Spin conditions in density-matrix bounds: the cyclopropyl radical (C₃H₅) with C2–H3 and C3–H4 at 2.2 Å, (7e, 7o)

The model geometry is Cs, with these bond lengths in Å: C1–C2, C1–C3 1.47; C2–C3 1.53; C1–H1 1.08; C2–H2, C3–H5 1.09; C2–H3, C3–H4 1.09. Angles: H2–C2–C3 117°, H3–C2–C3 119°, H1–C1–C2 132°. Dihedrals: C1–C2–C3–H4 108°, H2–C2–C3–C1 109°, H1–C1–C2–C3 about −123°. From there C2–H3 and C3–H4 are set to 2.2 Å, the pieces moving rigidly. H is the Coulomb Hamiltonian of 7 electrons in the 7 natural orbitals of a ²A′ CASSCF/cc-pVDZ solution, with 8 inner orbitals (5 a′, 3 a″) kept full. This finite model is defined by its integrals in double precision, and its lower bounds say nothing about the continuum.

Orbitals (Cs labels; main atomic weights):
1 (a′): σ(C2–C3); C2/C3 2p 85%, C2/C3 2s 10%
2 (a′): σ(C2–H3, C3–H4); C2/C3 2p 51%, H3/H4 1s 21%
3 (a″): σ(C2–H3, C3–H4); H3/H4 1s 60%, C2/C3 2p 32%
4 (a′): nonbonding; H3/H4 1s 49%, C1 2p 42%
5 (a″): σ*(C2–H3, C3–H4); C2/C3 2p 46%, H3/H4 1s 39%
6 (a′): σ*(C2–H3, C3–H4); C2/C3 2p 31%, H3/H4 1s 30%, C1 2p 26%
7 (a″): σ*(C2–C3); C2/C3 2p 79%, C2/C3 2s 15%

The determinant Φ with occupations |2221000⟩ and unpaired spins up lies at −116.0381 hartree. E is H's lowest doublet eigenvalue, in millihartree (mEh) from there, and −E will be called the correlation energy. How much does each way of imposing the spin tighten the lower bound, and can the bounds order the doublet and the quartet of this H?

Energy bounds are rounded outwards (lower ones down, upper ones up). The gaps and percentages that follow come from the printed numbers.

⟨H⟩ is linear in the one- and two-electron density matrices (the moments), so its minimum under conditions that every state obeys is a lower bound, here certified in interval arithmetic. The minimizing moments are called the optimum. With annihilators a, occupations n = a†a and their total N, ⟨B†B⟩ ≥ 0 for any linear combination B of monomials aa (D), a†a† (Q) or a†a (G). For aaa (T1) or a†aa (T2), the three-electron terms cancel in ⟨B†B + BB†⟩ ≥ 0. T2′ is ⟨B†B + CC†⟩ ≥ 0, where C is of type a†aa and B adds single annihilators to it.

Full CI (392 ²A′ functions) gives a state Ψ with the leading weights |2221000⟩ 0.652, |2211100⟩ 0.066, |2111110⟩ 0.057, |2121010⟩ 0.046, |2201200⟩ 0.032, |2202010⟩ 0.024 and occupations 1.967, 1.799, 1.636, 1.009, 0.289, 0.269, 0.031. Ψ proves E ≤ −186.217 and is numerically exact, so a lower bound's gap to that is its own slack. The lowest quartet (⁴A″, led by |2211010⟩ 0.629, |2121100⟩ 0.125) is at most −123.539 and the lowest sextet (⁶A′, led by |2111110⟩ 0.936, |1211110⟩ 0.047) is at most −21.7.

With only ⟨X(N − 7)⟩ = 0, for X = 1 or a†a, every spin is admitted. ⟨X(S_z − 1/2)⟩ = 0 admits every S ≥ 1/2. ⟨S²⟩ = 3/4 can also be put on spin-averaged moments. One can also fix ⟨S²⟩ together with any S_z of the doublet. In the top component, S_z = 1/2, which is Ψ's and has 4 ↑ and 3 ↓ electrons, ⟨S₋S₊⟩ = 3/4 − 1/2×3/2 = 0, so ⟨XS₊⟩ = 0 as well.

Lower bounds on E, with gaps over the correlation energy:
imposed | moments | DQG | DQG+T1 | DQG+T1+T2′ | seconds | ⟨S²⟩ at DQG
no spin | 353 | −210.9 (13%) | −196.14 (5.3%) | −188.056 (0.99%) | 0.1/0.2/1.5 | 0.44
S², averaged | 353 | −209.9 (13%) | −195.74 (5.1%) | −188.055 (0.99%) | 0.1/0.2/1.4 | 0.75
S_z = 1/2 alone | 903 | −202.19 (8.6%) | −192.15 (3.2%) | −187.167 (0.51%) | 0.6/1.1/7.5 | 0.79
S², S_z = 1/2, S₊ | 903 | −201.80 (8.4%) | −191.75 (3.0%) | −187.151 (0.50%) | 0.7/1.1/7.1 | 0.75

The top component closes 34% of the averaged DQG gap.

With S_z = 1/2 alone, the DQG optimum breaks ⟨XS₊⟩ = 0 for X = a†₄↓a₄↑.
term of XS₊ | Ψ | that optimum
a†₁↑a†₄↓a₄↑a₁↓ | −0.001 | 0.002
a†₂↑a†₄↓a₄↑a₂↓ | −0.024 | −0.017
a†₃↑a†₄↓a₄↑a₃↓ | −0.018 | −0.015
n₄↓ − n₄↑n₄↓ | 0.086 | 0.105
a†₄↓a†₅↑a₅↓a₄↑ | −0.029 | −0.014
a†₄↓a†₆↑a₆↓a₄↑ | −0.014 | −0.018
a†₄↓a†₇↑a₇↓a₄↑ | 0.000 | −0.001
sum | 0.000 | 0.042

Even in the top component, the DQG optimum violates T1, for example on orbitals 1 [σ(C2–C3)], 6 [σ*(C2–H3, C3–H4)] and 7 [σ*(C2–C3)]. For B = a₇↑a₆↑a₁↑ (braces are anticommutators), {B†, B} = n₁↑n₆↑n₇↑ + (1−n₁↑)(1−n₆↑)(1−n₇↑) = 1 − n₁↑ − n₆↑ − n₇↑ + n₁↑n₆↑ + n₁↑n₇↑ + n₆↑n₇↑ has the mean 0.002 in Ψ, but −0.005 in that optimum. Alone, this inequality gives E ≥ −201.77, closing 0.2% of the gap.

There too, the DQG optimum violates T2, for example on orbitals 4 [nonbonding] and 7 [σ*(C2–C3)]. For B = a†₇↓a₇↑a₄↓, {B†, B} = n₄↓n₇↑(1−n₇↓) + (1−n₄↓)(1−n₇↑)n₇↓ = n₇↓ + n₄↓n₇↑ − n₄↓n₇↓ − n₇↑n₇↓ has the mean 0.005 in Ψ, but −0.006 in that optimum. Alone, this inequality gives E ≥ −201.78, closing 0.1% of the gap.

With averaged moments, the DQG optimum violates T1, for example on orbitals 3 [σ(C2–H3, C3–H4)], 4 [nonbonding] and 6 [σ*(C2–H3, C3–H4)]. Take B₁ = a₄↑a₃↓a₃↑ and B₂ = a₆↑a₄↓a₄↑.
rounded mean of | averaged Ψ | DQG
{B₁†, B₁} = n₃↑n₃↓n₄↑ + (1−n₃↑)(1−n₃↓)(1−n₄↑) = 1 − n₃↑ − n₃↓ − n₄↑ + n₃↑n₃↓ + n₃↑n₄↑ + n₃↓n₄↑ | 0.406 | 0.413
{B₂†, B₂} = n₄↑n₄↓n₆↑ + (1−n₄↑)(1−n₄↓)(1−n₆↑) | 0.031 | −0.005
{B₁†, B₂} = [n₄↑ + (1−n₄↑)]a†₃↑a†₃↓a₆↑a₄↓ = a†₃↑a†₃↓a₆↑a₄↓ | 0.081 | 0.082
The last column's −0.005 for B₂ is already impossible, and the cross term makes it worse. For B = B₁ − 3B₂, ⟨B†B + BB†⟩ = 0.413 − 9×0.005 − 6×0.082 = −0.124, against 0.199 in the averaged Ψ.

The quartet is bounded with averaged moments and ⟨S²⟩ = 15/4. With the top component's bounds and the two trial energies, that encloses its height above the doublet.
conditions | quartet ≥ | at least | at most
DQG | −153.6 | −153.6 − (−186.217) = 32.617 | −123.539 − (−201.80) = 78.261
DQG+T1 | −134.92 | −134.92 − (−186.217) = 51.297 | −123.539 − (−191.75) = 68.211
DQG+T1+T2′ | −130.03 | −130.03 − (−186.217) = 56.187 | −123.539 − (−187.151) = 63.612
DQG proves that the doublet is the lower of the two in these orbitals, and the last rung pins the splitting to a width of 7.425, or 12% of the trial energies' difference.